Barta's bound for the XXZ model on a supertetrahedron

For 10 spins 1/2, H = Σ (−SᵢˣSⱼˣ − SᵢʸSⱼʸ + 2 SᵢᶻSⱼᶻ) over 24 bonds: 1–5, 1–6, 1–7, 2–5, 2–8, 2–9, 3–6, 3–8, 3–10, 4–7, 4–9, 4–10, 5–6, 5–7, 5–8, 5–9, 6–7, 6–8, 6–10, 7–9, 7–10, 8–9, 8–10, 9–10. Bound the lowest energy E with total Sᶻ = 0, and the step from E to the lowest energy with Sᶻ = 1.

Bounds are rounded outwards (lower ones down, upper ones up) unless marked “about”, and the stars' minima are rounded down. Errors and the step's range come from the printed bounds.

Every exchange element is −1/2, though the graph has odd loops, so E ≥ min Hψ/ψ for any ψ > 0 on the 252 configurations with 5 spins down. If a counts antiparallel bonds, ψ = 1 has Hψ/ψ = 12 − 1.5a. As a is at most 16 and averages 24×2×5×5/(10×9) = 40/3, −12 ≤ E ≤ −8.000.

Take ψ = tᵃ with t = 1.32. Exchanging an antiparallel bond's spins adds −½t^(the change in a) to the diagonal energy. The worst configuration at each a:
a | configurations | down spins of the worst | Hψ/ψ
16 | 12 | {3,4,5,7,8} | −4 − ½(8t⁻¹ + 8t⁻²) ≥ −9.326
15 | 48 | {2…6} | −3 − ½(2t + 4 + 7t⁻¹ + 2t⁻²) ≥ −9.546
14 | 84 | {1…5} | −2 − ½(6t + 4 + 4t⁻¹) ≥ −9.476
13 | 48 | {1,2,4,5,6} | −1 − ½(3t² + 5t + 2 + t⁻¹ + t⁻² + t⁻³) ≥ −8.797
12 | 12 | {1,2,5,7,8} | −½(4t² + 4t + 4t⁻²) ≥ −7.273
11 | 24 | {1,2,3,5,6} | 1 − ½(2t⁴ + 3t³ + 2t² + 2 + 2t⁻¹) ≥ −8.986
10 | 24 | {1,2,5,6,7} | 2 − ½(4t⁴ + 2t³ + 2t² + 2t) ≥ −9.435
So E ≥ −9.546. Raising t worsens the row a = 14, and lowering it a = 15. Numerically, those values of a hold 33% and 36% of the true state's weight.

For comparison, a star of d bonds with Sᶻ = m has its lowest level at −Δ/4 − ½√((d+1)²/4 + (Δ² − 1)m²) if |m| ≤ (d − 1)/2, where Δ = 2 is the zz coupling. Its polarized states, at Δd/4, lie higher. H is half the sum of the stars of 3 and 6 bonds around every site, with the minima −0.5 − ½√(2² + 3×1²) and −0.5 − ½√(3.5² + 3×2.5²), so E ≥ ½(−4×1.823 − 6×3.284) = −13.498.

The eigenvector certifies −9.04351 ≤ E ≤ −9.04350. Barta's and Rayleigh's bounds, each optimized, with parameters counted after symmetry and errors relative to that upper end:
  tᵃ (1 parameter): −9.539 (5.5%) and −9.006 (0.41%)
  a factor per bond (2 parameters): −9.395 (3.9%) and −9.0363 (0.080%)
  + pairs at distance 2 (3 parameters): −9.333 (3.2%) and −9.0391 (0.049%)
Rayleigh's best t is about 1.359, and at its unrounded value Barta's bound is about −10.5.

With 4 spins down, such functions give [−8.795, −8.4986]. So by them alone the step lies between −8.795 + 9.0391 = 0.2441 and −8.4986 + 9.333 = 0.8344. That sector's eigenvector certifies [−8.50633, −8.50632], and the two eigenvectors narrow the difference to [0.53717, 0.53719].